Ising model on the stretched triangular lattice, with J₁, J₂, J₄ and h

The infinite stretched triangular lattice consists of the integer points (x, y) with x + y even, with metric R² = x² + 5y². Each site has a spin σ = ±1, and H = Σ J σᵢσⱼ − Σ h σᵢ, counting each pair once, with couplings labelled by symmetry class.

class | R² | example | pairs per site
1 | 4 | (0,0) to (2,0) | 1
2 | 6 | (0,0) to (1,1) | 2
4 | 16 | (0,0) to (4,0) | 1

Bound the ground-state energy per site, E₀, for (J₁, J₂, J₄, h) = (3, −1, 1, 1), (−8, 7, 7, 23), (2, 2, 1, 8), (4, 3, 2, 2), (4, −1, 3, 1) and (2, 2, −1, 5).

With spatial averages M = ⟨σ⟩ and C = ⟨σᵢσⱼ⟩, the energy per site is E = J₁C₁ + 2J₂C₂ + J₄C₄ − hM. An inequality that holds in every state of a small cluster can be averaged over all the cluster's symmetry images. That makes it a linear constraint on these moments in any configuration, periodic or not. Below, a, b, c, … are the values on a cluster's sites, in order, and brackets give the classes of their pairs. Each step adds a constraint that the last optimum violates, and minimizes E again. The steps were picked from a wider search, with the final certificate known.

For (3, −1, 1, 1), E = −M + 3C₁ − 2C₂ + C₄. Term by term, E ≥ −7 at the moments (M, C₁, C₂, C₄) = (1, −1, 1, −1).
On the pair a (0,0), b (4,0) [in class 4], L₁ = ⟨(1−a)(1−b)⟩ = 1 − 2M + C₄ ≥ 0. It was −2 at the last optimum; now linear programming gives E ≥ −6 at (0, −1, 1, −1).
On the triangle a (0,0), b (2,0), c (1,1) [ab in class 1; ac, bc in 2], ⟨(a+b−c)²⟩ = 3 + 2C₁ − 4C₂ ≥ 1, as the sum is odd, so L₂ = 1 + C₁ − 2C₂ ≥ 0. It was −2; now E ≥ −4 at (0, −1, 0, −1).
On (−2,0), (0,0), (2,0) [ab, bc in 1; ac in 4], (a+b+c)² ≥ 1 gives L₃ = 1 + 2C₁ + C₄ ≥ 0. It was −2; now E ≥ −3 at (1, −1, 0, 1).
On (0,0), (2,0) [in class 1], L₄ = ⟨(1−a)(1−b)⟩ = 1 − 2M + C₁ ≥ 0. It was −2; now E ≥ −7/3 at (1/3, −1/3, 1/3, −1/3).
The certificate is E + 7/3 = (1/6)L₁ + L₂ + (5/6)L₃ + (1/3)L₄, in which no term is negative. From above, a search of periodic cells suggests σ = −1 only where x − y ≡ 0 mod 3 (3-site cell). Per cell 2 of 3, 2 of 6 and 2 of 3 pairs are antiparallel, which matches the optimum, so E₀ = −7/3.
Relative to the ordering energy (a uniformly random configuration’s energy minus this one’s), 7/3, the gap went 200%, 157%, 71%, 29%, 0, and dropping one constraint reopens it to 7.1% (L₁), 71% (L₂), 71% (L₃) or 29% (L₄). For general couplings the multipliers are (4J₄ + h − 2J₁ − 2J₂)/6 on L₁, −J₂ on L₂, (2J₁ + 2J₂ + 2J₄ − h)/6 on L₃ and (J₁ + J₂ − 2J₄ + h)/3 on L₄. Varying J₄ alone, the proof holds for 3/4 ≤ J₄ ≤ 3/2. Below 3/4 the structure is beaten by σ = −1 only where x − y ≡ 0 mod 4 (2-site cell), with moments (0, −1, 0, 1). Above 3/2 it is beaten by σ = −1 only where x − y ≡ 0, 2 mod 8 (4-site cell), with moments (0, 0, 1/2, −1).

For (−8, 7, 7, 23), E = −23M − 8C₁ + 14C₂ + 7C₄. With L₁ to L₄, E ≥ −38 at (1, 1, −1, 1).
On (0,0), (1,1) [in class 2], L₅ = ⟨(1−a)(1−b)⟩ = 1 − 2M + C₂ ≥ 0. It was −2; now E ≥ −29 at (0, 1, −1, −1).
On the sites of L₃, (a−b+c)² ≥ 1 gives L₆ = 1 − 2C₁ + C₄ ≥ 0. It was −2; now E ≥ −21 at (0, 0, −1, −1).
On the sites of L₂, (a+b+c)² ≥ 1 gives L₇ = 1 + C₁ + 2C₂ ≥ 0. It was −1; now E ≥ −94/5 at (1/5, 1/5, −3/5, −3/5).
The certificate is E + 94/5 = (19/10)L₁ + (48/5)L₅ + (51/10)L₆ + (11/5)L₇. Take σ = −1 only where x ≡ 0, 2 mod 5 (5-site cell). Per cell 2 of 5, 8 of 10 and 4 of 5 pairs are antiparallel, which matches the optimum, so E₀ = −94/5.
Relative to the ordering energy, 94/5, the gap went 102%, 54%, 12%, 0, and dropping one constraint reopens it to 5.1% (L₁), 102% (L₅), 54% (L₆) or 12% (L₇). The simpler choice of σ = −1 only where x ≡ 0 mod 2 (2-site cell) has moments (0, 1, −1, 1), so the certificate's nonzero term is L₁ = 2, and it lies (19/10)·2 = 19/5 above the lower bound.

For (2, 2, 1, 8), E = −8M + 2C₁ + 4C₂ + C₄. With L₁ to L₇, E ≥ −5 at (1/3, −1/3, −1/3, −1/3).
The certificate is E + 5 = L₃ + 4L₅. Take σ = −1 only where x ≡ 0 mod 3 (3-site cell). Per cell 2 of 3, 4 of 6 and 2 of 3 pairs are antiparallel, which matches the optimum, so E₀ = −5.
Relative to the ordering energy, 5, dropping one constraint reopens the gap to 80% (L₅). Dropping just L₃ costs nothing. For general couplings the multipliers are (4J₄ + h − 2J₁ − 4J₂)/6 on L₁, (2J₁ + 4J₂ + 2J₄ − h)/6 on L₃, (J₁ − 4J₂ − 2J₄ + h)/3 on L₄ and 2J₂ on L₅. Varying h alone, the proof holds for 8 ≤ h ≤ 14. Above 14 the structure is beaten by σ = +1 everywhere, with moments (1, 1, 1, 1).

For (4, 3, 2, 2), E = −2M + 4C₁ + 6C₂ + 2C₄. With L₁ to L₇, E ≥ −5 at (0, 0, −1/2, −1).
The certificate is E + 5 = L₁ + (1/2)L₃ + 3L₇ + (1/2)(1 + C₄). Take σ = −1 only where 3x − y ≡ 0, 2 mod 8 (4-site cell). Per cell 2 of 4, 6 of 8 and 4 of 4 pairs are antiparallel, which matches the optimum, so E₀ = −5.
Relative to the ordering energy, 5, dropping one constraint reopens the gap to 10% (L₁), 20% (L₃) or 60% (L₇). As C₁ = (1/2)L₃ − (1/2)(1 + C₄), any configuration within ε of E₀ has −ε ≤ C₁ ≤ ε.

For (4, −1, 3, 1), E = −M + 4C₁ − 2C₂ + 3C₄. With L₁ to L₇, E ≥ −4 at (0, 0, 1/2, −1).
The certificate is E + 4 = (1/2)L₁ + L₂ + (3/2)L₃ + (1 + C₄). Take σ = −1 only where x − y ≡ 0, 2 mod 8 (4-site cell). Per cell 2 of 4, 2 of 8 and 4 of 4 pairs are antiparallel, which matches the optimum, so E₀ = −4.
Relative to the ordering energy, 4, dropping one constraint reopens the gap to 13% (L₁), 25% (L₂) or 75% (L₃). As M = −(1/2)L₁ + (1/2)(1 + C₄), any configuration within ε of E₀ has −ε ≤ M ≤ (1/2)ε.

For (2, 2, −1, 5), E = −5M + 2C₁ + 4C₂ − C₄. With L₁ to L₇, E ≥ −14/3 at (1/3, −1/3, −1/3, 1).
On a (−2,0), b (0,0), c (2,0), d (−1,1), e (1,1) [ab, bc, de in 1; ad, bd, be, ce in 2; ae, cd in a further class 3, with R² = 14; ac in 4], ⟨(2a+b−c+2d+e−2)²⟩ = 15 − 20M + 6C₁ + 12C₂ − 4C₄ ≥ 1, so L₈ = 7 − 10M + 3C₁ + 6C₂ − 2C₄ ≥ 0. It was −4/3; now E ≥ −4 at (1/3, −1/3, −1/3, 1/3).
On a (−2,0), b (0,0), c (2,0), d (−1,1), e (1,1), add these lines, whose means follow the arrows:
  −(a + c) − 2(b + d + e) → −8M
  2de + ab + bc → 4C₁
  2(ad + bd + be + ce) → 8C₂
  −2ac → −2C₄
Over 2⁵ states the least sum is −6, so L₉ = 3 − 4M + 2C₁ + 4C₂ − C₄ ≥ 0. It was −2/3; now E ≥ −7/2 at (1/2, 0, 0, 1).
The certificate is E + 7/2 = (1/4)L₄ + (1/2)L₅ + (7/8)L₉ + (1/8)(1 − C₄). Take σ = −1 only at (0,0), with periods (4,0), (2,2) (4-site cell). Per cell 2 of 4, 4 of 8 and 0 of 4 pairs are antiparallel, which matches the optimum, so E₀ = −7/2.
Relative to the ordering energy, 7/2, the gap went 33%, 14%, 0, and dropping one constraint reopens it to 2.9% (L₄), 2.9% (L₅) or 14% (L₉). The simpler choice of σ = −1 only where x ≡ 0 mod 3 (3-site cell) has moments (1/3, −1/3, −1/3, −1/3), so the certificate's nonzero term is 1 − C₄ = 4/3, and it lies (1/8)·(4/3) = 1/6 above the lower bound.

The searches whose results were kept took 0.4 s.